Raising a lower bound a few operators at a time: 4 electrons in 5 orbitals of MgC at 3.40 Å

MgC, with its nuclei 3.40 Å apart along z. We keep 4 electrons in 5 localized ROHF/cc-pVDZ orbitals of the triplet, and freeze the other 14. Filled in the mean field: 1 = s(Mg). Half filled: 2 = px(C), 3 = py(C). Empty: 4 = pz(C), 5 = px(Mg).

Let a_p and b_p remove an up and a down electron from orbital p, and E_pq = a_p†a_q + b_p†b_q. Then H = Σ h_pq E_pq + ½ Σ (pq|rs) (E_pq E_rs − δ_qr E_ps) is defined by these rounded integrals, with h_pq = h_qp and (pq|rs) = (qp|rs) = (rs|pq). Any others are set to zero. That can drop small repulsion integrals. With that and the rounding, this H is only a model of the active space. Energies are in millihartree.
h11 = −856, h22 = −1227, h33 = −1227, h44 = −1234, h55 = −666, h14 = 81, h25 = 15
(11|11) = 278, (11|22) = 159, (11|33) = 159, (11|44) = 168, (11|55) = 253, (22|22) = 575, (22|33) = 517, (22|44) = 529, (22|55) = 143, (33|33) = 575, (33|44) = 529, (33|55) = 142, (44|44) = 604, (44|55) = 148, (55|55) = 255
(14|14) = 12, (15|15) = 54, (23|23) = 29, (24|24) = 30, (25|25) = 2, (34|34) = 30, (45|45) = 2
(11|14) = 17, (11|25) = 3, (22|14) = −51, (22|25) = −24, (33|14) = −51, (33|25) = −21, (44|14) = −60, (44|25) = −22, (55|14) = 17, (55|25) = 4
(12|15) = 3, (12|24) = −4, (13|34) = −4, (14|25) = 3, (15|45) = 10, (23|35) = −2, (24|45) = −2

E₀ is the lowest energy of this finite-basis H for N↑ = 3 up and N↓ = 1 down electrons. Write u_p = a_p†a_p and d_p = b_p†b_p for the occupations. ⟨H⟩ is linear in the moments, the expectation values of normal-ordered products, which make up the reduced density matrices (RDMs). As H is real, we can take the state to be real, so that a product and its adjoint have the same moment. Minimizing ⟨H⟩ over all values of the moments that meet a chosen set of necessary conditions is a semidefinite program, and gives a lower bound (the variational 2-RDM method, or bootstrap).

The N-representability conditions that we impose are:
- Sum rules: ⟨(N↑ − 3)X⟩ = ⟨(N↓ − 1)X⟩ = 0, where X is 1, a_p†a_q or b_p†b_q.
- Box bounds: a product of occupations has a moment between 0 and 1, and any other moment is within ±0.5.
- ⟨A†A⟩ ≥ 0 for each single operator A that is a product of one or two creators or annihilators.
- The square O†O has ⟨O†O⟩ ≥ 0 for every real combination O of the operators in a chosen basis, so that their moment matrix ⟨A†B⟩ is positive semidefinite. It has a block for each way of changing N↑ and N↓: a†a (with b†b and 1), a†b, b†a, aa, ba, bb, a†a†, a†b†, b†b†, a, b, a† and b†. Complete blocks give the P (pair), Q (hole pair) and G (particle–hole) conditions.

This H is small enough to diagonalize, so we do that first. To make a trial state, we take the main kets of the exact lowest state, and optimize and round their amplitudes. This trial state, which we don't normalize, gives an upper bound. In its kets, pq creates the singlet pair a_p†b_q† + a_q†b_p†, pp creates a_p†b_p†, and a lone p creates a_p†.
ψ = 100|11 2 3⟩ − 18|55 2 3⟩ + 2|13 2 4⟩ + 2|14 3 5⟩ − 2|22 3 5⟩ − 2|24 1 3⟩ − |44 2 3⟩
Its energy is U ≈ −2774.350, and its correlation energy, counted from its first ket, is 10.4. The orbitals hold 1.93, 1.00, 1.00, 0.00 and 0.06 electrons, each rounded separately. By the gap we mean U minus the lower bound, and by a gain or loss a rise or fall of the lower bound. We also solve with complete blocks beforehand, and use that bound and E₀ to judge our progress and decide when to stop.

We start with an empty basis. The bound is then −3898.

At each step we look for single operators or small groups that would rule out the current minimizer, and shortlist them, mainly by cheap estimates that use ψ. We try each candidate by solving again, and keep the one that raises the bound most per operator. Those that we show or work through are picked afterwards: the winner, and a sample that favours large gains and violations. Choices are made before rounding, and ties or very near ties are broken arbitrarily. Gains, losses and computed bounds follow from the rounded gaps, so a very small gain or loss shows as zero. Moments, matrix entries, weights and other diagnostics are each rounded from unrounded values, so they can disagree in the last digits, or show as zero when small. Numbers are computed in floating point unless they are called proved. Proved bounds are rounded outwards, and the windows between them come from the printed numbers, as do percentages. By the minimizer we mean the optimal moments, taken near their analytic centre if they aren't unique.

The dual solution is a certificate: it writes ⟨H⟩ as the bound plus nonnegative terms, such as weighted squares. A term's slack is its value in ψ, so the slacks add up to the gap and show where the bound, or ψ, falls short. In a tight certificate, an operator's square can therefore have a large weight only if the operator nearly annihilates ψ. A certificate's split into squares isn't unique, so squares that we quote in different places can come from different splits.

Step 1. The gap is 1124. We try 12 candidates, and show 4.
Terms with most slack, taking at most one from each block: 136(0.5 + ⟨d5a1†a4⟩) has 68; 136(0.5 + ⟨d1a1†a4⟩) has 65; 108(0.5 + ⟨a1†b5†b1a5⟩) has 54.
The off-diagonal moments that lower the minimizer's energy most, relative to ψ, are ⟨d4a1†a4⟩ = 0.5 (0.00 in ψ; coefficient −120 in ⟨H⟩, counting every term with this moment), ⟨u4b1†b4⟩ = 0.5 (0.00 in ψ; coefficient −120 in ⟨H⟩), ⟨a1†b5†b1a5⟩ = −0.5 (0.00 in ψ; coefficient 108 in ⟨H⟩) and ⟨u2b1†b4⟩ = 0.5 (0.02 in ψ; coefficient −102 in ⟨H⟩).
Gains from some candidates: a1†a4 and d5 → 54; b1†b4 and d5 → 53; a1†b1 and a1†b4 → 83; a2†b1†, a5†b1† and a5†b4† → 104.
A larger group can help where its members can't. So when progress is slow, we may also add many of a block's operators at once, and repeatedly drop those that the certificate needs least. Of the groups along the way that are small enough for one step (never over 14) and keep over 15% of the gain that the pruning starts with, we take the one that gains most per operator. Blocks that are hardly violated or lack fewer than four operators are left out. A dash means that the operators added gain too little to be worth pruning, or that pruning left no such group.
block | lowest eigenvalue if complete | missing operators | gain from all | group left by pruning | its gain | per operator
a†a | −5.1 | 51 | 1109 | 1, u1, a1†a4, a1†a5, a5†a1, u5, d1, b1†b4, b1†b5, d5 | 585 | 59
a†b | −1.9 | 25 | 831 | a1†b1, a1†b4, a4†b1, a5†b5 | 202 | 51
b†a | −1.6 | 25 | 158 | b1†a1, b1†a4, b4†a4 | 64 | 21
aa | −0.73 | 10 | 63 | – | – | –
ba | −2.6 | 25 | 825 | b1a1, b2a1, b3a1, b4a1, b5a1, b1a2, b4a2, b1a4, b2a4, b3a4, b4a4, b1a5, b4a5, b5a5 | 493 | 35
bb | −1.0 | 10 | 80 | – | – | –
a†a† | −1.2 | 10 | 118 | a1†a5†, a4†a5† | 73 | 37
a†b† | −2.4 | 25 | 603 | a1†b1†, a1†b4†, a1†b5†, a4†b1†, a5†b1† | 176 | 35
b†b† | −0.61 | 10 | 15 | – | – | –
b | −0.17 | 5 | 10 | – | – | –
a† | −0.31 | 5 | 0 | – | – | –
We keep the constant, u1, a1†a4, a1†a5, a5†a1, u5, d1, b1†b4, b1†b5 and d5.

In tables, O combines the new operators, and perhaps some already in the basis, so that its square has a negative average at the minimizer.

Steps 2 to 14, showing only what we keep:
step | gap | add | O | ⟨O†O⟩ | in ψ | gain
2 | 539 | a2†a5 | a2†a5 + b1†b4 | −1.0 | <0.01 | 100
3 | 439 | b5†b2 | a2†a5 + b5†b2 | −1.0 | <0.01 | 91
4 | 348 | b2a2, b3a3, b4a4 | b2a2 + b3a3 + b4a4 | −3.0 | <0.01 | 89
5 | 259.2 | b5†b4 | a1†a5 + b5†b4 | −1.0 | 0.03 | 20.0
6 | 239.2 | b4a1 | b4a1 − b2a2 | −1.0 | <0.01 | 17.0
7 | 222.2 | b1a4 | b3a3 − b1a4 | −1.0 | <0.01 | 17.0
8 | 205.2 | b4†b1 | a1†a4 + b5†b2 + 0.8 b4†b1 | −1.1 | 0.60 | 15.9
9 | 189.3 | a3†b3, a4†b4 | a3†b3 − a4†b4 | −1.0 | <0.01 | 29.9
10 | 159.4 | a2†b2 | a2†b2 − a3†b3 | −1.0 | 0 | 55.1
11 | 104.3 | a4†a5 | a4†a5 + 0.9 b5†b4 | −0.86 | 0.036 | 12.6
12 | 91.7 | b5†b1 | a4†a5 + 0.6 b5†b1 | −0.33 | 0.38 | 17.2
13 | 74.5 | a1†b4 | a1†b4 + a3†b3 | −1.0 | <0.01 | 7.9
14 | 66.6 | a4†b1 | a3†b3 + 0.9 a2†b2 + 0.9 a4†b1 | −1.0 | 0.72 | 10.4

Step 15. The gap is 56.2. We try 30 candidates, and show 13.
Slack in each block or other part of the certificate, leaving out any that rounds to zero: box bounds 46, single operators 1, a†a 7, a†b 2.
Terms with most slack: 6.0(0.5 + ⟨a1†b2†b1a5⟩) has 3.0; 6.0(0.5 + ⟨a1†b5†b1a2⟩) has 3.0; 6.0(0.5 + ⟨a1†b1†b5a2⟩) has 3.0.
(a) The minimizer has ⟨a2†b3†b5a3⟩ = 0.5 (0.00 in ψ; coefficient −4 in ⟨H⟩), ⟨d3⟩ = 0.05, ⟨d5⟩ = 0.05, ⟨u2d5⟩ = 0.03 and ⟨u3d3⟩ = 0. For O = a2†b5 + a3†b3,
⟨O†O⟩ = [⟨d5⟩ − ⟨u2d5⟩] + [⟨d3⟩ − ⟨u3d3⟩] − 2⟨a2†b3†b5a3⟩ = 0.02 + 0.05 − 1.00 = −0.93, against less than 0.001 in ψ.
Adding a2†b5 would constrain ⟨a2†b3†b5a3⟩, ⟨a2†b4†b5a4⟩ and ⟨u2b2†b5⟩, whose box-bound terms have slack 2 + 2 + 2 = 6. It gains 5.2.
(b) The minimizer has ⟨a3†b3†b2a5⟩ = 0.5 (0.00 in ψ; coefficient −4 in ⟨H⟩) and ⟨u5d2⟩ = 0.05. For O = b3a3 − b2a5,
⟨O†O⟩ = ⟨u3d3⟩ + ⟨u5d2⟩ − 2⟨a3†b3†b2a5⟩ = 0.00 + 0.05 − 1.00 = −0.95, against less than 0.01 in ψ.
Adding b2a5 would constrain ⟨d2a2†a5⟩, ⟨a3†b3†b2a5⟩ and ⟨a4†b4†b2a5⟩, whose box-bound terms have slack 2 + 2 + 2 = 6. It gains 6.1.
(c) The minimizer has ⟨a2†b5†b3a3⟩ = 0.5 (0.00 in ψ; coefficient −4 in ⟨H⟩) and ⟨a2†b5†b2a5⟩ = −0.5 (0.00 in ψ; coefficient 4 in ⟨H⟩). For O = b5a2 − b3a3 + b2a5,
⟨O†O⟩ = ⟨u2d5⟩ + ⟨u3d3⟩ + ⟨u5d2⟩ − 2⟨a2†b5†b3a3⟩ + 2⟨a2†b5†b2a5⟩ − 2⟨a3†b3†b2a5⟩ = 0.03 + 0.00 + 0.05 − 1.00 − 1.00 − 1.00 = −2.92, against 0.03 in ψ.
Adding b5a2 and b2a5 would constrain ⟨a2†b5†b3a3⟩, ⟨a2†b5†b4a4⟩, ⟨d2a2†a5⟩, ⟨a2†b5†b2a5⟩ and 3 more, whose box-bound terms have slack 2 + 2 + 2 + 2 + 6 = 14. They gain 14.2, and separately they gain 6.2 and 6.1.
Gains from other candidates: a1†a2 → 6.4; a2†a1 → 5.7; a4†a1 → 5.3; b2†b5 → 6.8; b2†b5 and d3 → 8.8; d3 → 1.9; b4†b2 → 1.8; b5a2 → 6.2; a1†b1† and a2†b5† → 2.5; a1†b1†, a2†b5† and a5†b2† → 6.0.
We keep b5a2 and b2a5.

Step 16. The gap is 42.0. We try 30 candidates, and show 12.
Slack by part: box bounds 32.3, single operators 1.0, a†a 7.2, a†b 1.4, ba 0.1.
(a) The minimizer has ⟨a1†b5†b1a2⟩ = −0.5 (0.00 in ψ; coefficient 6 in ⟨H⟩), ⟨u2⟩ = 0.86, ⟨d5⟩ = 0.05, ⟨u1u2⟩ = 0.83 and ⟨d1d5⟩ = 0. For O = a1†a2 + b1†b5,
⟨O†O⟩ = [⟨u2⟩ − ⟨u1u2⟩] + [⟨d5⟩ − ⟨d1d5⟩] + 2⟨a1†b5†b1a2⟩ = 0.03 + 0.05 − 1.00 = −0.92, against 0.063 in ψ.
Adding a1†a2 would constrain ⟨a1†b5†b1a2⟩ and ⟨a1†b1†b5a2⟩, whose box-bound terms have slack 3.0 + 3.0 = 6.0. It gains 6.3.
(b) The minimizer has ⟨a1†b2†b1a5⟩ = −0.5 (0.00 in ψ; coefficient 6 in ⟨H⟩), ⟨u1⟩ = 0.91, ⟨u5⟩ = 0.14, ⟨d1⟩ = 0.76, ⟨d2⟩ = 0.09, ⟨u1d2⟩ = 0.09 and ⟨u5d1⟩ = 0.01. For O = a1†b2† + a5†b1†,
⟨O†O⟩ = [1 − ⟨u1⟩ − ⟨d2⟩ + ⟨u1d2⟩] + [1 − ⟨u5⟩ − ⟨d1⟩ + ⟨u5d1⟩] + 2⟨a1†b2†b1a5⟩ = 0.09 + 0.11 − 1.00 = −0.80, against 0.034 in ψ.
Adding a1†b2† and a5†b1† would constrain ⟨a1†b2†b1a5⟩, whose box-bound term has slack 3.0. They gain 2.4.
(c) The minimizer has ⟨a1†b1†b5a2⟩ = −0.5 (0.00 in ψ; coefficient 6 in ⟨H⟩), ⟨a1†b1†b2a5⟩ = −0.5 (−0.02 in ψ; coefficient 6 in ⟨H⟩), ⟨u1d1⟩ = 0.70, ⟨u2d5⟩ = 0.05, ⟨u5d2⟩ = 0.07 and ⟨a2†b5†b2a5⟩ = −0.06. For O = b5a2 + b2a5 + 0.9 b1a1,
⟨O†O⟩ = ⟨u2d5⟩ + ⟨u5d2⟩ + 0.81⟨u1d1⟩ + 2⟨a2†b5†b2a5⟩ + 1.8⟨a1†b1†b5a2⟩ + 1.8⟨a1†b1†b2a5⟩ = 0.05 + 0.07 + 0.57 − 0.12 − 0.90 − 0.90 = −1.23, against 0.78 in ψ.
Adding b1a1 would constrain ⟨a1†b1†b5a2⟩ and ⟨a1†b1†b2a5⟩, whose box-bound terms have slack 3.0 + 2.9 = 5.9. It gains 4.3.
Gains from other candidates: u2 → 0.3; a4†a1 → 5.3; b1†b2 → 4.3; b2†b5 → 4.8; a1†b1, a2†b5 and a5†b2 → 15.1; a2†b5 → 4.4; a5†b2 → 4.0; b5a1 and b2a4 → 2.8; b5a5 → 0.6.
We keep a1†a2, which moves an electron from px(C) to s(Mg). Since a1†a2 puts an electron into the nearly full s(Mg), it nearly annihilates ψ, and its square averages to only 0.032 there. The new certificate has a1†a2 in the square of a1†a5 + 0.65 a4†a5 + 0.43 a1†a2 + 0.39 b1†b5 + …, with weight 18, and its cross terms with a1†a2 supply all of the coefficient 6 of ⟨a1†b5†b1a2⟩ in ⟨H⟩.

Step 17. The gap is 35.7. We try 30 candidates, and show 9.
Terms with most slack: 6.0(0.5 + ⟨a1†b2†b1a5⟩) has 3.0; 6.0(0.5 + ⟨a1†b5†b2a4⟩) has 3.0.
Off the diagonal, the energy is lowered most by ⟨d4a2†a5⟩ = 0.5 (0.00 in ψ; coefficient −44 in ⟨H⟩), ⟨u4b2†b5⟩ = 0.5 (0.00 in ψ; coefficient −44 in ⟨H⟩), ⟨d4b2†b5⟩ = 0.5 (0.00 in ψ; coefficient −40 in ⟨H⟩) and ⟨u4a2†a5⟩ = 0.5 (0.00 in ψ; coefficient −40 in ⟨H⟩).
The minimizer has ⟨a1†b5†b2a4⟩ = −0.5 (0.00 in ψ; coefficient 6 in ⟨H⟩), ⟨u1d5⟩ = 0.02 and ⟨u4d2⟩ = 0.01. For O = b5a1 + b2a4,
⟨O†O⟩ = ⟨u1d5⟩ + ⟨u4d2⟩ + 2⟨a1†b5†b2a4⟩ = 0.02 + 0.01 − 1.00 = −0.97, against less than 0.01 in ψ.
Adding b5a1 and b2a4 would constrain ⟨a1†b5†b2a4⟩, whose box-bound term has slack 3.0. They gain 2.8, though neither helps alone.
Other candidates:
add | O | ⟨O†O⟩ | in ψ | gain
a2†a4 | a2†a4 − b5†b4 | −0.90 | 0.002 | 3.9
a4†a1 | b5†b2 + 0.9 a2†a5 + 0.8 a4†a1 | −0.69 | 0.59 | 4.7
a4†a2 | a1†a5 − 0.5 a4†a2 | −0.25 | 0.26 | 2.6
b2†b1 | a1†a5 + 0.5 b2†b1 | −0.25 | 0.25 | 4.1
b2†b5 | a1†a4 + b2†b5 | −0.87 | 0.032 | 4.8
a2†b5 | a2†b5 + a3†b3 | −1.0 | <0.01 | 4.4
a5†b2 | a3†b3 + a5†b2 | −1.0 | <0.01 | 4.0
a5†b5 | a4†b4 − a5†b5 | −0.90 | 0.001 | 2.4
We keep b2†b5, which moves an electron from px(Mg) to px(C). The new certificate has b2†b5 in the square of u5 + 0.89 d5 + 0.32 b2†b5 + 0.14 a1†a4 − 1.55 + …, with weight 68, and its cross terms with b2†b5 supply all of the coefficient 6 of ⟨a1†b5†b2a4⟩ in ⟨H⟩.

Step 18. The gap is 30.9. We try 28 candidates, and show 9.
The minimizer has ⟨a1†b2†b1a5⟩ = −0.5 (0.00 in ψ; coefficient 6 in ⟨H⟩), ⟨u1⟩ = 0.92, ⟨u5⟩ = 0.09, ⟨d1⟩ = 0.84, ⟨d2⟩ = 0.04, ⟨u1d2⟩ = 0.04 and ⟨u5d1⟩ = 0.01. For O = a1†b2† + a5†b1†,
⟨O†O⟩ = [1 − ⟨u1⟩ − ⟨d2⟩ + ⟨u1d2⟩] + [1 − ⟨u5⟩ − ⟨d1⟩ + ⟨u5d1⟩] + 2⟨a1†b2†b1a5⟩ = 0.08 + 0.08 − 1.00 = −0.84, against 0.034 in ψ.
Adding a1†b2† and a5†b1† would constrain ⟨a1†b2†b1a5⟩, whose box-bound term has slack 3.0. They gain 2.5.
Other candidates:
add | O | ⟨O†O⟩ | in ψ | gain
a2†a1 | a2†a1 + b1†b5 + 0.4 a5†a1 | −0.20 | 0.048 | 0.1
a2†a4 | a2†a4 − b5†b4 | −0.91 | 0.002 | 4.0
b2†b1 | a1†a5 + 0.5 b2†b1 | −0.24 | 0.25 | 5.2
d3 | d3 + b5†b2 | −0.93 | 0.001 | 2.0
d4 | d4 − b5†b2 | −0.90 | 0.002 | 2.0
b4†b5 | a4†a5 + b4†b5 | −0.91 | 0.063 | 2.4
a2†b5 | a2†b5 + a3†b3 | −1.0 | <0.01 | 4.2
a5†b2 | a3†b3 + a5†b2 | −0.94 | 0.001 | 3.9
We keep b2†b1, which moves an electron from s(Mg) to px(C).

Step 19. The gap is 25.73. We try 28 candidates, and show 11.
Terms with most slack: 6.0(0.5 + ⟨a1†a2†a5a4⟩) has 2.9; the square of u5 + 0.87 d5 + 0.84 d1 − 1.53 + … with weight 214 has 2.1; 4.0(0.5 − ⟨a4†b2†b4a5⟩) has 2.0.
(a) The minimizer has ⟨a1†b2†b1a5⟩ = −0.31 (0.00 in ψ; coefficient 6 in ⟨H⟩), ⟨u5⟩ = 0.08, ⟨d2⟩ = 0.03, ⟨u1u5⟩ = 0.04 and ⟨d1d2⟩ = 0. For O = a1†a5 + b1†b2,
⟨O†O⟩ = [⟨u5⟩ − ⟨u1u5⟩] + [⟨d2⟩ − ⟨d1d2⟩] + 2⟨a1†b2†b1a5⟩ = 0.04 + 0.03 − 0.62 = −0.55, against 0.034 in ψ.
Adding b1†b2 gains 0.64.
(b) The minimizer has ⟨d3b2†b5⟩ = −0.5 (0.00 in ψ; coefficient −38 in ⟨H⟩), ⟨d3⟩ = 0.03 and ⟨d2d5⟩ = 0. For O = d3 + b5†b2,
⟨O†O⟩ = ⟨d3⟩ + [⟨d2⟩ − ⟨d2d5⟩] + 2⟨d3b2†b5⟩ = 0.03 + 0.03 − 1.00 = −0.94, against 0.001 in ψ.
Adding d3 would constrain ⟨d3b2†b5⟩, whose box-bound term has slack 0.7. It gains 1.99.
(c) The minimizer has ⟨a2†b4†b5a4⟩ = 0.5 (0.00 in ψ; coefficient −4 in ⟨H⟩), ⟨u4⟩ = 0.09, ⟨d4⟩ = 0.03, ⟨u2u4⟩ = 0.05 and ⟨d4d5⟩ = 0. For O = a2†a4 − b5†b4,
⟨O†O⟩ = [⟨u4⟩ − ⟨u2u4⟩] + [⟨d4⟩ − ⟨d4d5⟩] − 2⟨a2†b4†b5a4⟩ = 0.04 + 0.03 − 1.00 = −0.93, against 0.002 in ψ.
Adding a2†a4 would constrain ⟨a1†a2†a5a4⟩ and ⟨a2†b4†b5a4⟩, whose box-bound terms have slack 2.9 + 2.0 = 4.9. It gains 4.40.
Gains from other candidates: a2†a1 → 0.15; a4†a2 → 2.91; u4 → 2.09; d4 → 2.03; a2†b5 → 4.16; a5†b2 → 3.94; b2†a5, b4†a4 and b5†a5 → 3.45; b4a2 and b5a4 → 1.91.
We keep a2†a4, which moves an electron from pz(C) to px(C). Since a2†a4 takes an electron from the nearly empty pz(C), it nearly annihilates ψ, and its square averages to only 0.0008 there. The new certificate has a2†a4 in the square of a2†a4 − 0.36 a5†a1 − 0.24 b5†b4 − 0.23 b1†b5 + …, with weight 8.4, and its cross terms with a2†a4 supply all of the coefficient −4 of ⟨a2†b4†b5a4⟩ in ⟨H⟩.

Step 20. The gap is 21.33. We try 26 candidates, and show 10.
Slack by part: box bounds 12.2, single operators 0.9, a†a 7.3, a†b 0.8, ba 0.1.
The minimizer has ⟨d3b2†b5⟩ = −0.5 (0.00 in ψ; coefficient −38 in ⟨H⟩) and ⟨d4b2†b5⟩ = 0.5 (0.00 in ψ; coefficient −40 in ⟨H⟩). For A = b5†b2, B = d3, C = d4 and D = u4,
⟨A†A⟩ = ⟨d2⟩ − ⟨d2d5⟩ = 0.03
⟨A†B⟩ = ⟨d3b2†b5⟩ = −0.5, ⟨B†B⟩ = ⟨d3⟩ = 0.02
⟨A†C⟩ = ⟨d4b2†b5⟩ = 0.5, ⟨B†C⟩ = ⟨d3d4⟩ = 0, ⟨C†C⟩ = ⟨d4⟩ = 0.03
⟨A†D⟩ = ⟨u4b2†b5⟩ = 0.5, ⟨B†D⟩ = ⟨u4d3⟩ = 0.02, ⟨C†D⟩ = ⟨u4d4⟩ = 0.00, ⟨D†D⟩ = ⟨u4⟩ = 0.13
So O = A + 0.6B − 0.6C − 0.5D has ⟨O†O⟩ = −1.6, against less than 0.01 in ψ.
Adding u4, d3 and d4 would constrain ⟨d3a2†a5⟩, ⟨u4b2†b5⟩, ⟨u4a2†a5⟩, ⟨d4b2†b5⟩ and ⟨d3b2†b5⟩, whose box-bound terms have slack 1.0 + 1.0 + 1.0 + 0.7 + 0.3 = 4.0. They gain 4.03, and separately they gain 1.95, 1.99 and 2.02.
Other candidates:
add | O | ⟨O†O⟩ | in ψ | gain
u3 | u3 + 0.9 b2†b5 + 0.9 b5†b2 − 0.7 | −1.5 | 0.12 | 1.96
a5†a2 | b1†b4 − 0.8 u5 + 0.3 a5†a2 | −0.065 | 0.10 | 0.74
d3 | d3 + b5†b2 | −0.95 | 0.001 | 1.99
d4 | d4 − b5†b2 | −0.94 | 0.002 | 2.02
b4†b5 | a4†a5 + b4†b5 | −0.92 | 0.063 | 2.12
a2†b5 | a2†b5 + a3†b3 | −1.0 | <0.01 | 2.25
a5†b2 | a3†b3 + a5†b2 | −1.0 | <0.01 | 3.96
b2†a5, b4†a4, b5†a5 | b4†a4 + 0.7 b2†a5 − 0.7 b5†a5 | −1.2 | 0.02 | 3.31
b5a4, b4a5 | b5a4 + b4a5 | −1.0 | <0.01 | 1.93
We keep a5†b2, which moves an electron from px(C) to px(Mg) and flips its spin.

Step 21. The gap is 17.37. We try 25 candidates, and show 8.
add | O | ⟨O†O⟩ | in ψ | gain
a2†a1 | b1†b5 + 0.9 a2†a1 + 0.4 a5†a1 | −0.17 | 0.048 | 0.18
a5†a4 | b5†b4 + 0.9 a5†a4 | −0.80 | 0.002 | 3.03
d3 | d3 + b5†b2 | −0.95 | 0.001 | 1.99
d4 | d4 − b5†b2 | −0.94 | 0.002 | 2.03
b4†b5 | a4†a5 + b4†b5 | −0.92 | 0.063 | 2.13
b5a4, b4a5 | b5a4 + b4a5 | −1.0 | <0.01 | 1.93
b5a5 | b5a5 + 0.6 b1a4 | −0.085 | 0.036 | 0.26
a2†b3†, a3†b5† | a3†b5† − 0.9 a2†b3† | −0.79 | 0.001 | 1.78
We keep a5†a4, which moves an electron from pz(C) to px(Mg).

Step 22. The gap is 14.34. We try 25 candidates, and show 10.
Terms with most slack: the square of b1†b5 + 0.44 a1†a5 + 0.33 a5†a1 + 0.31 b5†b4 + … with weight 81 has 2.6; 4.0(0.5 − ⟨a2†b3†b5a3⟩) has 2.0; 2.0(0.5 + ⟨d3a2†a5⟩) has 1.0.
(a) The minimizer has ⟨a2†b3†b5a3⟩ = 0.5 (0.00 in ψ; coefficient −4 in ⟨H⟩), ⟨d3⟩ = 0.02, ⟨d5⟩ = 0.06, ⟨u2d5⟩ = 0.05 and ⟨u3d3⟩ = 0. For O = a2†b5 + a3†b3,
⟨O†O⟩ = [⟨d5⟩ − ⟨u2d5⟩] + [⟨d3⟩ − ⟨u3d3⟩] − 2⟨a2†b3†b5a3⟩ = 0.01 + 0.02 − 1.00 = −0.97, against less than 0.01 in ψ.
Adding a2†b5 gains 2.47.
(b) The minimizer has ⟨d3b2†b5⟩ = −0.50 (0.00 in ψ; coefficient −38 in ⟨H⟩), ⟨d2⟩ = 0.03 and ⟨d2d5⟩ = 0. For O = d3 + b5†b2,
⟨O†O⟩ = ⟨d3⟩ + [⟨d2⟩ − ⟨d2d5⟩] + 2⟨d3b2†b5⟩ = 0.02 + 0.03 − 1.00 = −0.95, against 0.001 in ψ.
Adding d3 gains 2.00.
(c) The minimizer has ⟨u4b2†b5⟩ = 0.5 (0.00 in ψ; coefficient −44 in ⟨H⟩) and ⟨u4⟩ = 0.17. For O = b5†b2 − 0.9 u4,
⟨O†O⟩ = [⟨d2⟩ − ⟨d2d5⟩] + 0.81⟨u4⟩ − 1.8⟨u4b2†b5⟩ = 0.03 + 0.14 − 0.90 = −0.73, against 0.002 in ψ.
Adding u4 gains 1.06.
Gains from other candidates: u3 → 0.97; a4†a1 → 0.50; a5†a2 → 0.65; d4 → 2.00; a1†b1 → 0.89; b3a2 and b5a3 → 1.85; a2†b3† and a3†b5† → 1.76.
We keep a2†b5, which moves an electron from px(Mg) to px(C) and flips its spin.

Step 23. The gap is 11.87. We try 23 candidates.
Slack by part: box bounds 3.3, single operators 1.1, a†a 6.4, a†b 0.8, ba 0.3.
As a check, we then solve for each operator not yet in block a†a, with these gains: a1†a3 → 0.00; a2†a1 → 0.41; u2 → 0.01; a2†a3 → 0.00; a3†a1 → 0.00; a3†a2 → 0.00; u3 → 1.01; a3†a4 → 0.00; a3†a5 → 0.00; a4†a1 → 0.41; a4†a2 → 1.02; a4†a3 → 0.00; u4 → 1.06; a5†a2 → 0.57; a5†a3 → 0.00; b1†b2 → 0.40; b1†b3 → 0.00; d2 → 0.01; b2†b3 → 0.00; b2†b4 → 0.99; b3†b1 → 0.00; b3†b2 → 0.00; d3 → 1.98; b3†b4 → 0.00; b3†b5 → 0.00; b4†b2 → 0.05; b4†b3 → 0.00; d4 → 1.98; b4†b5 → 0.24; b5†b3 → 0.00.
The best of these is also the best of our candidates. We keep d4, which counts the down electrons in pz(C).

If a square averages to −v at the minimizer, forcing it up to zero should raise the bound by about kv²/2, where k is its stiffness. A new operator often gains more than that, since it allows other squares too. One extra solve gives the stiffness of every square: 1/k = gᵀ(∇²Φ)⁻¹g, where g is the gradient of that average with respect to the independent moments, and Φ = −μ Σ log det is the interior-point solver's barrier, summed over the blocks and scalar inequalities, at the central path's point with μ = gap/200. These estimates can be a poor guide, so we leave them out at steps where box bounds account for much of the gap.

Step 24. The gap is 9.89. We try 22 candidates, and show 9.
Terms with most slack: the square of b1†b5 + 0.43 a1†a5 + 0.3 a5†a1 + 0.25 b5†b4 + … with weight 95 has 2.4; 2.0(0.5 − ⟨u4b2†b5⟩) has 1.0.
(a) The minimizer has ⟨u4b2†b5⟩ = 0.5 (0.00 in ψ; coefficient −44 in ⟨H⟩), ⟨u4⟩ = 0.15, ⟨d2⟩ = 0.04 and ⟨d2d5⟩ = 0. For O = b5†b2 − 0.9 u4,
⟨O†O⟩ = [⟨d2⟩ − ⟨d2d5⟩] + 0.81⟨u4⟩ − 1.8⟨u4b2†b5⟩ = 0.04 + 0.12 − 0.90 = −0.74, against 0.002 in ψ.
Adding u4 would give the enlarged matrix the lowest eigenvalue −0.62, whose eigenvector's square has stiffness 28, which suggests a gain of 5.4. It gains 1.09.
(b) The minimizer has ⟨u4d2⟩ = 0.03 and ⟨u4d5⟩ = 0.02. For O = b2†a4 + b5†a4,
⟨O†O⟩ = [⟨u4⟩ − ⟨u4d2⟩] + [⟨u4⟩ − ⟨u4d5⟩] − 2⟨u4b2†b5⟩ = 0.12 + 0.13 − 1.00 = −0.75, against 0.003 in ψ.
Adding b2†a4 and b5†a4 would give eigenvalue −0.37 and stiffness 23, so we expect 1.6. They gain 0.69.
Gains from other candidates: u3 → 1.03; a4†a2 → 1.05; b2†b4 → 0.01; a1†b1 → 0.93; a4†b2 and a4†b5 → 0.90; b2a4 and b5a4 → 0.95; a3†b2† and a3†b5† → 0.88.
We keep u4, which counts the up electrons in pz(C).

Step 25. The gap is 8.80. We try 22 candidates, and show 8.
Slack by part: box bounds 0.4, single operators 0.9, a†a 6.3, a†b 0.9, ba 0.3.
(a) The minimizer has ⟨a1†a2†a5a4⟩ = −0.28 (−0.02 in ψ; coefficient 6 in ⟨H⟩), ⟨a2†a5⟩ = 0.18 (0.00 in ψ; coefficient 30 in ⟨H⟩), ⟨u2⟩ = 0.85, ⟨u5⟩ = 0.070, ⟨u1u5⟩ = 0.02, ⟨u2u4⟩ = 0.04, ⟨u4u5⟩ = 0.06, ⟨u5a1†a4⟩ = 0.006 and ⟨u4a2†a5⟩ = 0.03. For O = a1†a5 + 0.8 a4†a5 − 0.4 a4†a2,
⟨O†O⟩ = [⟨u5⟩ − ⟨u1u5⟩] + 0.64[⟨u5⟩ − ⟨u4u5⟩] + 0.16[⟨u2⟩ − ⟨u2u4⟩] − 1.6⟨u5a1†a4⟩ + 0.8⟨a1†a2†a5a4⟩ − 0.64[⟨a2†a5⟩ − ⟨u4a2†a5⟩] = 0.050 + 0.006 + 0.130 − 0.010 − 0.224 − 0.096 = −0.144, against 0.20 in ψ.
Adding a4†a2 would give eigenvalue −0.10 and stiffness 97, so we expect 0.49. It gains 1.25.
(b) The minimizer has ⟨u5d5⟩ = 0 (0.031 in ψ), ⟨a1†b1†b5a5⟩ = −0.203 (−0.174 in ψ; coefficient 108 in ⟨H⟩) and ⟨u1d1⟩ = 0.79. For O = b5a5 + 0.2 b1a1,
⟨O†O⟩ = ⟨u5d5⟩ + 0.04⟨u1d1⟩ + 0.4⟨a1†b1†b5a5⟩ = 0.000 + 0.032 − 0.081 = −0.049, against 0.0004 in ψ.
Adding b1a1 and b5a5 would give eigenvalue −0.079 and stiffness 210, so we expect 0.66. They gain 3.38, and separately they gain 0.47 and 0.15.
Gains from other candidates: u3 → 0.04; b1†b2 → 0.37; b4†b2 → 0.02; a1†b1 → 0.80; a1†b5 and a5†b1 → 1.05; a5†b5 → 0.22.
We keep b1a1 and b5a5. To see why b5a5 and b1a1 go together, note that b5a5|55 2 3⟩ = b1a1|11 2 3⟩. These kets have amplitudes −18 and 100 in ψ, so they cancel in b5a5 + 0.18 b1a1. Its square averages to 0 in ψ, against 0.031 for b5a5 alone. The new certificate has b1a1 in the square of b5a5 + 0.3 b4a4 + 0.2 b1a1 + 0.11 b5a2 + …, with weight 103, and its cross terms with b1a1 supply 41 of the coefficient 108 of ⟨a1†b1†b5a5⟩ in ⟨H⟩.

Step 26. The gap is 5.42. We try 19 candidates, and show 9.
Slack by part: box bounds 0.1, single operators 0.3, a†a 4.3, a†b 0.3, ba 0.4.
add | lowest eigenvector of the enlarged matrix | eigenvalue −v | eigenvector's square in ψ | k | kv²/2 | gain
a4†a1 | 0.9 a2†a5 + 0.3 a4†a1 + 0.2 b4†b1 − 0.1 u1 + … | −0.068 | 0.10 | 64 | 0.15 | 0.27
a4†a2 | 0.7 a1†a5 + 0.5 a4†a5 − 0.3 a4†a2 + 0.2 b1†b5 + … | −0.090 | 0.095 | 31 | 0.13 | 0.73
a5†a2 | 0.6 a1†a4 + 0.5 b1†b4 − 0.5 u5 + 0.3 a5†a2 + … | −0.094 | 0.10 | 80 | 0.35 | 0.83
b1†b2 | 0.7 b1†b2 + 0.7 a1†a5 − 0.1 a4†a5 + 0.08 b5†b1 + … | −0.35 | 0.006 | 11 | 0.67 | 0.64
d2 | 0.6 d2 − 0.4 b5†b2 + 0.3 d1 + 0.3 u5 + … | −0.0094 | 0.0023 | 4.1 | <0.01 | 0.06
a1†b1 | 0.7 a5†b2 − 0.7 a1†b1 + 0.08 a4†b1 + 0.04 a1†b4 + … | −0.35 | 0.005 | 10 | 0.61 | 0.82
b1†a1, b2†a5 | 0.7 b2†a5 − 0.7 b1†a1 | −0.30 | 0.017 | 11 | 0.50 | 0.36
b2a1, b1a5 | 0.7 b1a5 + 0.7 b2a1 | −0.36 | 0.001 | 11 | 0.71 | 0.55
a1†b2†, a5†b1† | 0.7 a5†b1† + 0.7 a1†b2† | −0.33 | 0.016 | 11 | 0.60 | 0.42
We keep a5†a2, which moves an electron from px(C) to px(Mg).

Step 27. The gap is 4.59. We try 18 candidates, and show 8.
(a) The minimizer has ⟨a1†b2†b1a5⟩ = −0.45 (0.00 in ψ; coefficient 6 in ⟨H⟩), ⟨u1⟩ = 0.94, ⟨u5⟩ = 0.06, ⟨d1⟩ = 0.91, ⟨d2⟩ = 0.02, ⟨u1d2⟩ = 0.02 and ⟨u5d1⟩ = 0. For O = a1†b2† + a5†b1†,
⟨O†O⟩ = [1 − ⟨u1⟩ − ⟨d2⟩ + ⟨u1d2⟩] + [1 − ⟨u5⟩ − ⟨d1⟩ + ⟨u5d1⟩] + 2⟨a1†b2†b1a5⟩ = 0.06 + 0.03 − 0.90 = −0.81, against 0.034 in ψ.
Adding a1†b2† and a5†b1† would give eigenvalue −0.40 and stiffness 15, so we expect 1.2. They gain 0.72.
(b) The minimizer has ⟨a1†a2†a5a4⟩ = −0.14 (−0.02 in ψ; coefficient 6 in ⟨H⟩) and ⟨u4u5⟩ = 0.05 (0.00 in ψ). For A = a1†a5, B = a4†a5, C = a4†a2 and D = b5†b1,
⟨A†A⟩ = ⟨u5⟩ − ⟨u1u5⟩ = 0.043
⟨A†B⟩ = −⟨u5a1†a4⟩ = −0.009, ⟨B†B⟩ = ⟨u5⟩ − ⟨u4u5⟩ = 0.011
⟨A†C⟩ = −⟨a1†a2†a5a4⟩ = 0.141, ⟨B†C⟩ = ⟨a2†a5⟩ − ⟨u4a2†a5⟩ = 0.069, ⟨C†C⟩ = ⟨u2⟩ − ⟨u2u4⟩ = 0.88
⟨A†D⟩ = ⟨a1†b1†b5a5⟩ = −0.152, ⟨B†D⟩ = ⟨a4†b1†b5a5⟩ = 0.006, ⟨C†D⟩ = ⟨a2†b5†b1a4⟩ = −0.04, ⟨D†D⟩ = ⟨d1⟩ − ⟨d1d5⟩ = 0.91
So O = A + 0.8B − 0.2C + 0.2D has ⟨O†O⟩ = −0.027, against 0.055 in ψ.
Adding a4†a2 would give eigenvalue −0.027 and stiffness 88, so we expect 0.03. It gains 0.38.
(c) The minimizer has ⟨u1d1⟩ = 0.89 and ⟨u5d2⟩ = 0.01. For O = a1†b1 − a5†b2,
⟨O†O⟩ = [⟨d1⟩ − ⟨u1d1⟩] + [⟨d2⟩ − ⟨u5d2⟩] + 2⟨a1†b2†b1a5⟩ = 0.02 + 0.01 − 0.90 = −0.87, against 0.002 in ψ.
Adding a1†b1 would give eigenvalue −0.43 and stiffness 15, so we expect 1.4. It gains 1.06.
Gains from other candidates: u2 → 0.11; b1†b2 → 0.91; a5†b5 → 0.46; b2a1 and b1a5 → 0.87; b2b1 and b5b1 → 0.16.
We keep a1†b1, which flips the spin in s(Mg).

Step 28. The gap is 3.53. We try 17 candidates, and show 8.
Slack by part: box bounds 0.01, single operators 0.30, a†a 2.51, a†b 0.37, ba 0.34.
add | eigenvector | −v | in ψ | k | kv²/2 | gain
a2†a1 | 0.7 b1†b5 + 0.7 a2†a1 + 0.2 a5†a1 − 0.1 a4†a5 + … | −0.075 | 0.0054 | 10 | 0.03 | 0.23
a4†a1 | 0.6 a2†a5 − 0.3 d4 + 0.3 b1†b4 + 0.1 a4†a1 + … | −0.010 | 0.022 | 370 | 0.02 | 0.13
a4†a2 | 0.8 a1†a5 + 0.5 a4†a5 + 0.3 b1†b5 − 0.2 a4†a2 + … | −0.030 | 0.038 | 120 | 0.05 | 0.41
b2†b4 | 0.6 a4†a5 + 0.4 a1†a5 − 0.4 b2†b4 − 0.3 b5†b4 + … | −0.0024 | 0.013 | 2.7 | <0.01 | 0.01
d3 | 0.6 d3 + 0.5 b5†b2 + 0.4 b2†b5 − 0.3 u5 + … | −0.012 | 0.0070 | 33 | <0.01 | 0.04
a1†b5, a2†b1, a5†b1 | 0.7 a1†b5 − 0.7 a2†b1 − 0.2 a5†b1 | −0.070 | 0.0015 | 54 | 0.13 | 0.11
a5†b5 | 0.7 a5†b5 − 0.7 a1†b4 − 0.2 a4†b4 + 0.2 a2†b5 + … | −0.052 | 0.0004 | 77 | 0.10 | 0.58
b5a1, b4a5 | 0.8 b5a1 + 0.7 b4a5 | −0.044 | 0.0002 | 300 | 0.29 | 0.50
We keep a5†b5, which flips the spin in px(Mg).

Step 29. The gap is 2.952. We try 16 candidates, and show 6.
Terms with most slack: the square of u5 + 0.83 d1 + 0.79 u1 − 1.59 + … with weight 264 has 0.6; the square of a1†b4 + 0.98 a4†b4 − 0.66 a3†b3 − 0.62 a2†b2 + … with weight 38 has 0.37.
add | eigenvector | −v | in ψ | k | kv²/2 | gain
a2†a1 | 0.7 a2†a1 + 0.5 b1†b5 − 0.4 a4†a5 − 0.2 a2†a4 + … | −0.032 | 0.013 | 2.7 | 0.001 | 0.118
a4†a2 | 0.8 a1†a5 + 0.4 a4†a5 + 0.4 b1†b5 − 0.2 a4†a2 + … | −0.026 | 0.031 | 44 | 0.015 | 0.318
a4†a2, b1†b2 | 0.7 a1†a5 + 0.6 b1†b2 + 0.4 b1†b5 − 0.2 a4†a2 + … | −0.042 | 0.029 | 300 | 0.26 | 0.517
d3 | 0.6 d3 + 0.5 b5†b2 + 0.4 b2†b5 + 0.2 u1 + … | −0.010 | 0.0068 | 4.3 | <0.001 | 0.058
a1†b2, a1†b5 | 0.9 a1†b2 − 0.4 a1†b5 | −0.011 | 0.0034 | 4000 | 0.24 | 0.287
b2b1, b5b1 | 0.7 b2b1 − 0.7 b5b1 | −0.013 | 0 | 1400 | 0.12 | 0.091
We keep a4†a2, which moves an electron from px(C) to pz(C). The new certificate has a4†a2 in the square of a1†a5 + 0.79 b1†b5 + 0.54 a4†a5 − 0.07 a4†a2 + …, with weight 25, and its cross terms with a4†a2 supply 3.4 of the coefficient 6 of ⟨a1†a2†a5a4⟩ in ⟨H⟩.

With 43 operators added, the bound is −2776.984 and the gap is 2.634. We stop here to keep the program small.

Gains from completing one block: a†a → 0.366; a†b → 1.327; b†a → 0.000; aa → 0.014; ba → 1.699; bb → 0.126; a†a† → 0.174; a†b† → 0.082; b†b† → 0.000.
Completing every block, which gives all of P, Q and G, would leave a gap of 0.424. Adding the T1 and T2 conditions as well, ⟨O†O + OO†⟩ ≥ 0 for every cubic O, would leave 0.070.

To see which of the first 18 choices still matter, we take each out of the final basis in turn:
operators | gain when added | loss if removed now
1, u1, a1†a4, a1†a5, a5†a1, u5, d1, b1†b4, b1†b5, d5 | 585 | 466
a2†a5 | 100 | 14.79
b5†b2 | 91 | 3.72
b2a2, b3a3, b4a4 | 89 | 112.4
b5†b4 | 20.0 | 0.032
b4a1 | 17.0 | 8.09
b1a4 | 17.0 | 8.17
b4†b1 | 15.9 | 0.242
a3†b3, a4†b4 | 29.9 | 102.0
a2†b2 | 55.1 | 64.2
a4†a5 | 12.6 | 1.54
b5†b1 | 17.2 | 0.51
a1†b4 | 7.9 | 8.93
a4†b1 | 10.4 | 5.73
b5a2, b2a5 | 14.2 | 7.97
a1†a2 | 6.3 | 0.061
b2†b5 | 4.8 | 3.35
b2†b1 | 5.2 | 0.288

The sum-of-squares certificate for the conditions that we chose, rounded to rational numbers and verified in exact arithmetic, proves E₀ ≥ −2776.985. These are some of its main squares:
weight | operator | slack
265 | u5 + 0.83 d1 + 0.8 u1 − 1.6 + … | 0.64
161 | b5a5 + 0.21 b1a1 + 0.1 b4a1 + 0.07 b1a4 + … | 0.14
67 | b1†b5 + 0.65 a1†a5 + 0.2 a5†a1 + 0.17 a4†a5 + … | 0.18
64 | a2†b2 − 0.64 a4†b4 − 0.26 a2†b5 − 0.08 a5†b2 + … | 0.18
42 | d5 + 0.58 u1 + 0.47 d1 − 1.01 + … | 0.10
11 | a1†a5 + 0.76 a4†a5 + 0.22 a1†a2 − 0.2 b5†b4 + … | 0.27
Note that d1|11 2 3⟩ = |11 2 3⟩. So this ket of ψ is annihilated by d1 − 1. Its square averages to 0.033 in ψ, against 1.0 for d1 alone.

With the trial state, we have proved −2776.985 ≤ E₀ ≤ −2774.350, a window of 2.635, or 25% of ψ's correlation energy. Our earlier diagonalization gave E₀ ≈ −2774.420, so the lower bound is off by 2.565 and the upper by 0.070.